Casimir bounds for Cu₄Fe₄ as an 8-site fragment of the face-centred cubic lattice

Sites 1, 2, 7, 8 are Cu²⁺ (s = 1/2); sites 3, 4, 5, 6 are Fe³⁺ (s = 5/2). H = Σ J Sᵢ·Sⱼ over 13 bonds (model values, cm⁻¹):
J = 40 on 1–7
J = 20 on 1–3, 1–5, 2–4, 2–6, 3–5, 3–7, 3–8, 4–6, 4–8, 5–7, 5–8, 6–8
Bound E₀, the lowest of its 20,736 energies, by splitting H into solvable pieces.

Bounds are rounded outwards (lower ones down, upper ones up). Gaps come from the printed bounds.

If H is a sum of pieces, E₀ is at least the sum of their lowest eigenvalues. S(A) sums the spins on the sites A, so S(A)² = Σ s(s+1) + 2Σ Sᵢ·Sⱼ. Two such spins of sizes a and b, coupled to c (written a ⊗ b → c), have S(A)·S(B) = [c(c+1) − a(a+1) − b(b+1)]/2. Images are under the 8 symmetries generated by (4 6), (3 5) and (1 7).

Minimizing each bond, E₀ ≥ −10×20×(1/2)×(5/2 + 1) − 40×(1/2)×(1/2 + 1) − 2×20×(5/2)×(5/2 + 1) = −730. That would need S₃·S(1,5,7,8) = −3×1.75 − 8.75 = −14, below its minimum −12.5.

A star is a site with some of its neighbours. A linear program shares the couplings among stars:
  10 S₃·S(1,5,7,8) ≥ −10×(5/2)×(4 + 1) = −125; likewise S₅·S(1,3,7,8)
  10 S₈·S(3,4,5,6) ≥ −10×(1/2)×(10 + 1) = −55
  10 S₄·S(2,6,8) ≥ −10×(5/2)×(7/2 + 1) = −112.5; likewise S₆·S(2,4,8)
  10 S₁·S(3,7) ≥ −10×(1/2)×(3 + 1) = −20; likewise S₁·S(5,7), S₇·S(1,3) and S₇·S(1,5)
  10 S₂·S(4,6) ≥ −10×(1/2)×(5 + 1) = −30
Pairs in several pieces get their full J: 2×10 = 20 on 1–3, 2–4, 3–5, 3–8, 4–6, 4–8; 4×10 = 40 on 1–7 (and pairs equivalent by symmetry). So E₀ ≥ −2×125 − 55 − 2×112.5 − 4×20 − 30 = −640. No weights do better: ⟨Sᵢ·Sⱼ⟩ = −1.25 on 1–3, 1–5, 3–7, 4–8, 5–7, 6–8; −0.75 on 1–7; −1.5 on 2–4, 2–6, 3–8, 5–8; −8.5 on 3–5, 4–6 obeys all such inequalities at this energy. But it makes S(1,3,5,7)² = 19 + 2×(−4×1.25 − 0.75 − 8.5) = −9.5, below its minimum 0.

Adding triangles and tetrahedra:
  20 S₈·S(3,4,5,6) ≥ −20×(1/2)×(10 + 1) = −110
  10 S(1,3,5,7)² ≥ 0
  10 S(2,4,6)² ≥ 10×(1/2)×(3/2) = 7.5
  20 S₁·S₇ ≥ −20×(1/2)×(1/2 + 1) = −15
Pairs in several pieces get their full J: 2×20 = 40 on 1–7. Subtract the squares' s(s+1) terms, 30×0.75 + 40×8.75 = 372.5. So E₀ ≥ −110 + 7.5 − 15 − 372.5 = −490. Bicliques such as S(3,5)·S(1,7,8) gain nothing.

S(A)², S(B)² and S(A)·S(B) commute, so mixed pieces are solvable too, bonded or not:
  10 S(1,3,5,7,8)² ≥ 10×(1/2)×(3/2) = 7.5
  20 S(2,8)·S(4,6) + 10 S(4,6)² is least at 1 ⊗ 1 → 0: 20×(−2) + 10×2 = −20
  −20 S₈·S(1,7) + 5 S(1,7)² is least at 1/2 ⊗ 1 → 3/2: −20×0.5 + 5×2 = 0
  10 S₁·S₇ ≥ −10×(1/2)×(1/2 + 1) = −7.5
Pairs in several pieces get their full J: 20 + 2×10 = 40 on 1–7; 20 − 20 = 0 on 1–8. Subtract the squares' s(s+1) terms, 40×0.75 + 40×8.75 = 380. So E₀ ≥ 7.5 − 20 − 7.5 − 380 = −400.

Any state's mean energy bounds E₀ from above. A collinear state with 3, 4, 7 down frustrates 1–5, 2–6, 3–7, 5–8, 6–8 and gives −2×125 − 5×25 − 10 + 5×25 = −260. In a coupled state Sᵢ acts as gᵢS(A) (projection theorem), with g = 1 at first. Joining A to B adds the energy K times the product S(A)·S(B), where K = Σ J gᵢgⱼ over the bonds between them:
  Align S(2,8) to 1: g = 1/2.
  S₁ with S₇, 1/2 ⊗ 1/2 → 0: product (0 − 0.75 − 0.75)/2 = −0.75, K = 40, energy −30.
  S(2,8) with S₄, 1 ⊗ 5/2 → 5/2: product (8.75 − 2 − 8.75)/2 = −1, K = 2×20×(1/2) = 20, energy −20; g scales by (2 − 1)/8.75 = 4/35 and 31/35.
  S₃ with S₅, 5/2 ⊗ 5/2 → 0: product (0 − 8.75 − 8.75)/2 = −8.75, K = 20, energy −175.
  S(2,4,8) with S₆, 5/2 ⊗ 5/2 → 0: product (0 − 8.75 − 8.75)/2 = −8.75, K = 2×20×(2/35) + 20×(31/35) = 20, energy −175.
So E₀ ≤ −30 − 20 − 2×175 = −400, with S = 0.

method | certified E₀ | relative gap to −400.00
13 bonds | ≥ −730.00 | 83%
+ 50 stars | ≥ −640.00 | 60%
+ 8 triangles and tetrahedra | ≥ −490.00 | 23%
+ 7 bicliques | ≥ −490.00 | 23%
4 pieces as above | ≥ −400.00 | 0
SDP, ⟨O†O⟩ ≥ 0 for O linear in the spins (13 moments, <0.1 s) | ≥ −425.01 | 6.3%
SDP, O quadratic (97 moments, 0.3 s) | ≥ −400.001 | <0.001%
collinear | ≤ −260.00 | 35%
coupled | ≤ −400.00 | 0

The bounds meet: E₀ = −400 cm⁻¹ exactly, and the coupled state minimizes every piece of the last split at once.